Three-index conditions on a few orbitals: H₂S⁺, (5e, 5o)

The model geometry is C2v, with these bond lengths in Å: each S–H 1.37. Angle: H1–S–H2 93°. H is the Coulomb Hamiltonian of 5 electrons in the 5 natural orbitals of a ²B₁ CASSCF/cc-pVDZ solution, with 6 inner orbitals (4 a₁, 1 b₁, 1 b₂) kept full. This finite model is defined by its integrals in double precision, and its lower bounds say nothing about the continuum.

Orbitals (C2v labels; main atomic weights):
1 (a₁): σ(S–H); S 3p 58%, H 1s 35%
2 (b₂): σ(S–H); S 3p 55%, H 1s 42%
3 (b₁): S 3pπ
4 (b₂): σ*(S–H); H 1s 55%, S 3p 42%
5 (a₁): σ*(S–H); H 1s 56%, S 3p 25%

The determinant Φ with occupations |22100⟩ and unpaired spins up lies at −398.3504 hartree. E is H's lowest doublet eigenvalue, in millihartree (mEh) from there, and −E will be called the correlation energy. On which orbitals must T1 and T2′ be imposed to mend the DQG lower bound?

Energy bounds are rounded outwards (lower ones down, upper ones up). The gaps and percentages that follow come from the printed numbers.

⟨H⟩ is linear in the one- and two-electron density matrices (the moments), so its minimum under conditions that every state obeys is a lower bound, here certified in interval arithmetic. The minimizing moments are called the optimum. With annihilators a, occupations n = a†a and their total N, ⟨B†B⟩ ≥ 0 for any linear combination B of monomials aa (D), a†a† (Q) or a†a (G). For aaa (T1) or a†aa (T2), the three-electron terms cancel in ⟨B†B + BB†⟩ ≥ 0. T2′ is ⟨B†B + CC†⟩ ≥ 0, where C is of type a†aa and B adds single annihilators to it. With S_z = S = 1/2, the sum rules are ⟨X(N↑ − 3)⟩ = ⟨X(N↓ − 2)⟩ = ⟨XS₊⟩ = 0 for X = 1 or a†a.

Full CI (19 ²B₁ functions) gives a state Ψ with the leading weights |22100⟩ 0.972, |11111⟩ 0.010, |20120⟩ 0.0061, |02102⟩ 0.0038, |20102⟩ 0.0023, |12101⟩ 0.0020 and occupations 1.977, 1.971, 1.000, 0.027, 0.025. Ψ proves E ≤ −35.9718 and is numerically exact, so a lower bound's gap to that is its own slack. DQG gives E ≥ −37.121 in 0.2 s, a gap of 1.1492 mEh, or 3.2% of the correlation energy.

Restricted to k orbitals, T1 and T2′ are matrices with one row for each operator, or C(2k,3) + 2k C(2k,2) + 2k rows. The DQG optimum, with (uncertified) occupations 1.976, 1.971, 1.000, 0.029, 0.025, violates them by over 10⁻⁵ on 4 of the 10 pairs, 10 of the 10 triples and 5 of the 5 quadruples of orbitals. An eigenvalue is the least value of a condition's mean square over B with coefficients of norm 1. Each line below adds the conditions on one of the most violated sets to DQG, or on all sets of a size at once, as separate matrices.
orbitals | rows | lowest eigenvalue | E ≥ | DQG gap closed
{3,4} | 32 | −0.00061 | −37.106 | 1.3%
{2,3} | 32 | −0.00039 | −37.115 | 0.5%
{1,2,5} | 116 | −0.0012 | −36.924 | 17%
{1,4,5} | 116 | −0.0011 | −36.870 | 22%
{1,2,4} | 116 | −0.00092 | −36.990 | 11%
{1,2,4,5} | 288 | −0.0034 | −35.9843 | 99%
{1,3,4,5} | 288 | −0.0017 | −36.622 | 43%
{1,2,3,5} | 288 | −0.0012 | −36.773 | 30%
{1,2,3,4} | 288 | −0.0011 | −36.818 | 26%
all pairs | 320 | – | −37.103 | 1.6%
all triples | 1160 | – | −36.498 | 54%
all quadruples | 1440 | – | −35.9814 | 99.2%

Now grow the best of those quadruples, 1, 2 [σ(S–H)] and 4, 5 [σ*(S–H)], by adding each time the orbital that exposes the lowest eigenvalue. The DQG optimum violates T1 on the set. Take B₁ = a₅↑a₂↓a₂↑ and B₂ = a₅↑a₁↓a₁↑ (braces are anticommutators).
rounded mean of | Ψ | DQG
{B₁†, B₁} = n₂↑n₂↓n₅↑ + (1−n₂↑)(1−n₂↓)(1−n₅↑) = 1 − n₂↑ − n₂↓ − n₅↑ + n₂↑n₂↓ + n₂↑n₅↑ + n₂↓n₅↑ | 0.0116 | 0.0124
{B₂†, B₂} = n₁↑n₁↓n₅↑ + (1−n₁↑)(1−n₁↓)(1−n₅↑) | 0.0037 | 0.0026
{B₁†, B₂} = [n₅↑ + (1−n₅↑)]a†₂↑a†₂↓a₁↓a₁↑ = a†₂↑a†₂↓a₁↓a₁↑ | 0.0058 | 0.0071
In the last column the cross term's size exceeds the Cauchy–Schwarz limit √(0.0124×0.0026) = 0.0057. For B = B₁ − 2B₂, ⟨B†B + BB†⟩ = 0.0124 + 4×0.0026 − 4×0.0071 = −0.0056, against 0.0032 in Ψ.
The DQG optimum violates T2′ on the set. Take B₁ = a†₄↓a₅↑a₂↓ and B₂ = a†₅↓a₅↑a₁↓.
rounded mean of | Ψ | DQG
{B₁†, B₁} = n₂↓(1−n₄↓)n₅↑ + (1−n₂↓)n₄↓(1−n₅↑) = n₄↓ − n₂↓n₄↓ + n₂↓n₅↑ − n₄↓n₅↑ | 0.0119 | 0.0125
{B₂†, B₂} = n₁↓n₅↑(1−n₅↓) + (1−n₁↓)(1−n₅↑)n₅↓ | 0.0061 | 0.0038
{B₁†, B₂} = −[n₅↑ + (1−n₅↑)]a†₂↓a†₅↓a₄↓a₁↓ = −a†₂↓a†₅↓a₄↓a₁↓ | −0.0076 | −0.0077
In the last column the cross term's size exceeds the Cauchy–Schwarz limit √(0.0125×0.0038) = 0.0069. For B = B₁ + 2B₂, ⟨B†B + BB†⟩ = 0.0125 + 4×0.0038 − 4×0.0077 = −0.0031, against 0.0059 in Ψ. With 288 rows on {1,2,4,5} (0.5 s), E ≥ −35.9843: 99% of the DQG gap is closed.

Orbital 3 [S 3pπ] comes last. The previous optimum violates T1 on the enlarged set. Take B₁ = a₅↓a₅↑a₄↓, B₂ = a₅↓a₄↓a₁↑ and B₃ = a₄↓a₃↓a₃↑.
rounded mean of | Ψ | optimum
{B₁†, B₁} = n₄↓n₅↑n₅↓ + (1−n₄↓)(1−n₅↑)(1−n₅↓) = 1 − n₄↓ − n₅↑ − n₅↓ + n₄↓n₅↑ + n₄↓n₅↓ + n₅↑n₅↓ | 0.973897 | 0.973910
{B₂†, B₂} = n₁↑n₄↓n₅↓ + (1−n₁↑)(1−n₄↓)(1−n₅↓) | 0.000356 | 0.000360
{B₃†, B₃} = n₃↑n₃↓n₄↓ + (1−n₃↑)(1−n₃↓)(1−n₄↓) | 0.000000 | −0.000002
{B₁†, B₂} = −[n₄↓n₅↓ − (1−n₄↓)(1−n₅↓)]a†₅↑a₁↑ = (1 − n₄↓ − n₅↓)a†₅↑a₁↑ | −0.017734 | −0.017836
{B₁†, B₃} = [n₄↓ + (1−n₄↓)]a†₅↑a†₅↓a₃↓a₃↑ = a†₅↑a†₅↓a₃↓a₃↑ | 0.000000 | −0.000011
{B₂†, B₃} = −[n₄↓ + (1−n₄↓)]a†₁↑a†₅↓a₃↓a₃↑ = −a†₁↑a†₅↓a₃↓a₃↑ | 0.000000 | −0.000038
The last column's −0.000002 for B₃ is already impossible, and the cross terms make it worse. For B = B₁ + 41B₂ + 65B₃, ⟨B†B + BB†⟩ = 0.973910 + 1681×0.000360 − 4225×0.000002 − 82×0.017836 − 130×0.000011 − 5330×0.000038 = −0.095902, against 0.118145 in Ψ.
The previous optimum violates T2′ on the enlarged set. For B = a†₁↑a₃↓a₃↑, {B†, B} = (1−n₁↑)n₃↑n₃↓ + n₁↑(1−n₃↑)(1−n₃↓) = n₁↑ − n₁↑n₃↑ − n₁↑n₃↓ + n₃↑n₃↓ has the rounded mean 0.000000 in Ψ, but −0.000007 in that optimum. With 580 rows on {1,2,3,4,5} (0.9 s), E ≥ −35.9728: 99.9% of the DQG gap is closed, and 0.0010 mEh (0.0028% of the correlation energy) is left.

Leaving one orbital out loses part of the full gain, from DQG to T1 and T2′ on all orbitals:
orbital | occupation in Ψ | E ≥ | share of the full gain lost
1 [σ(S–H)] | 1.977 | −36.717 | 65%
2 [σ(S–H)] | 1.971 | −36.622 | 57%
3 [S 3pπ] | 1.000 | −35.9843 | 1.0%
4 [σ*(S–H)] | 0.027 | −36.773 | 70%
5 [σ*(S–H)] | 0.025 | −36.818 | 74%

So 4 of the 5 orbitals, with 50% of the rows, bring 99% of what all 5 gain.